Entropy of a five-state model with exclusions up to second neighbours on the square lattice

Each site of the infinite square lattice is in one of the states a, b, c, d, e. Horizontal, vertical and diagonal neighbours may not form the pairs be, cc, ce, dd or de, in either order. All allowed configurations have weight 1. Bound κ = lim Z^(1/N), where Z sums these weights on a rectangle of N sites with free boundaries. The entropy per site is ln κ.

Bounds are rounded outwards (lower ones down, upper ones up), and the gaps between them come from the printed numbers.

Let λₙ and μₙ be the growth factors of Z per row on an open strip and on a cylinder, with rows of n sites. Building Z column by column instead uses a matrix S that is symmetric, because the weights are mirror symmetric. Rayleigh's principle for S, with half of a strip as trial vector, gives κ^(n−m) ≥ λₙ/λₘ for odd m < n, and tr Sⁿ gives κⁿ ≤ μₙ for even n (Calkin–Wilf).

Each growth factor is the top eigenvalue of a transfer matrix T. Rows equivalent under spatial symmetry or exchanging c with d form one class, as do those joined by a slash, which continue alike. Entry (i, j) sums the weights of all rows of class j that can follow one of class i. Rows that are forbidden, or that nothing can follow, are left out.

Strip of 1, on a, b, c, e: T = [1 1 2 1; 1 1 2 0; 1 1 1 0; 1 0 0 1] has the characteristic factor x⁴ − 4x³ + 4x + 1, so λ₁ ≈ 3.6855.
Strip of 2, on aa, ab/bb, ac/bc, ae/ee, cd: T = [1 3 8 3 2; 1 3 8 0 2; 1 3 4 0 0; 1 0 0 3 0; 1 3 0 0 0] maps (57, 55, 36, 8, 22) to (578, 554, 366, 81, 222), so 554/55 ≤ λ₂ ≤ 366/36. Numerically, λ₂ ≈ 10.124. Closing it changes nothing, so μ₂ = λ₂.
Strip of 3, on aaa, aab, aac, aae, aba/abb/bab/bbb, abc/bac/bbc, aca/acb/bcb/cac/cbc, acd/bcd, aea/aee/eae/eee, bae, cad/cbd, cae, cdc: T = [1 2 4 2 5 12 12 8 5 2 4 4 2; 1 2 4 1 5 12 12 8 0 1 4 2 2; 1 2 3 1 5 9 6 2 0 1 2 1 0; 1 1 2 2 0 0 0 0 5 1 0 2 0; 1 2 4 0 5 12 12 8 0 0 4 0 2; 1 2 3 0 5 9 6 2 0 0 2 0 0; 1 2 2 0 5 6 6 0 0 0 0 0 0; 1 2 1 0 5 3 0 0 0 0 0 0 0; 1 0 0 2 0 0 0 0 5 0 0 0 0; 1 1 2 1 0 0 0 0 0 1 0 2 0; 1 2 2 0 5 6 0 0 0 0 2 0 0; 1 1 1 1 0 0 0 0 0 1 0 1 0; 1 2 0 0 5 0 0 0 0 0 0 0 0] maps (246, 240, 166, 33, 237, 163, 129, 83, 12, 30, 111, 24, 62) to (7593, 7422, 5125, 1022, 7311, 5038, 3995, 2566, 372, 929, 3443, 739, 1911), so 739/24 ≤ λ₃ ≤ 3443/111. Numerically, λ₃ ≈ 30.905.
Cylinder of 3, on aaa, aab/abb/bbb, aac/abc/bbc, aae/aee/eee, acd/bcd: T = [1 7 24 7 12; 1 7 24 0 12; 1 7 12 0 0; 1 0 0 7 0; 1 7 0 0 0] maps (75, 74, 43, 4, 23) to (1929, 1901, 1109, 103, 593), so 1901/74 ≤ μ₃ ≤ 1109/43. Numerically, μ₃ ≈ 25.745.
Cylinder of 4, on aaaa, aaab, aaac, aaae, aabb/abab/abbb/bbbb, aabc/abac/abbc/abcb/bbbc, aacd/abcd/bbcd, aaee/aeae/aeee/eeee, abae, acac/acbc/bcbc, acad/acbd/bcbd, acae, acdc/bcdc, cdcd: T = [1 4 8 4 11 56 32 11 4 16 16 8 16 2; 1 4 8 1 11 56 32 0 1 16 16 2 16 2; 1 4 5 1 11 35 8 0 1 8 4 1 2 0; 1 1 2 4 0 0 0 11 1 0 0 2 0 0; 1 4 8 0 11 56 32 0 0 16 16 0 16 2; 1 4 5 0 11 35 8 0 0 8 4 0 2 0; 1 4 2 0 11 14 4 0 0 0 0 0 0 0; 1 0 0 4 0 0 0 11 0 0 0 0 0 0; 1 1 2 1 0 0 0 0 1 0 0 2 0 0; 1 4 4 0 11 28 0 0 0 8 0 0 0 0; 1 4 2 0 11 14 0 0 0 0 4 0 0 0; 1 1 1 1 0 0 0 0 1 0 0 1 0 0; 1 4 1 0 11 7 0 0 0 0 0 0 0 0; 1 4 0 0 11 0 0 0 0 0 0 0 0 0], so μ₄ ≈ 81.376.

Each eigenvalue lies between a Rayleigh quotient and the largest ratio (Tv)ᵢ/vᵢ of a positive vector (Collatz–Wielandt), and what follows uses those enclosures unrounded, or the exact values. The table takes the best m, and gives the least gap so far in ln κ over the entropy, Δ ≈ 1.10 per site. The time at n = 5 includes finding μ₅.
n | m | κ ≥ | κ ≤ | gap/Δ | time
2 | 1 | 2.7469 | 3.1819 | 13% | <0.01 s
3 | 1 | 2.8957 | – | 8.6% | <0.01 s
4 | 3 | 2.9685 | 3.0035 | 1.1% | 0.01 s
5 | 3 | 2.9845 | – | 0.58% | 0.05 s
6 | 5 | 2.9894 | 2.9935 | 0.12% | 0.3 s
7 | 5 | 2.9915 | – | 0.061% | 0.4 s
8 | 7 | 2.99208 | 2.99258 | 0.015% | 12 s

Parity matters here: λ₃/λ₂ = 3.053 exceeds κ and μ₃^(1/3) = 2.953 is below κ. The trial vector may also weight the states a, b, c, d, e along each side of the strip: (3, 3, 2, 2, 0) lifts √(λ₃/λ₁) from 2.8957 to 2.9890, and (5, 5, 3, 3, 0) lifts √(λ₅/λ₃) from 2.98459 to 2.99245.

Altogether 2.99245 ≤ κ ≤ 2.99258, so 1.096092 ≤ ln κ ≤ 1.096136. With activities exp(∓0.05) for state a, μ₈ gives κ ≤ 2.93540 and κ ≤ 3.05251. By convexity, with κ ≥ 2.99245, its share ρ of the sites obeys 0.384 ≤ ρ ≤ 0.398.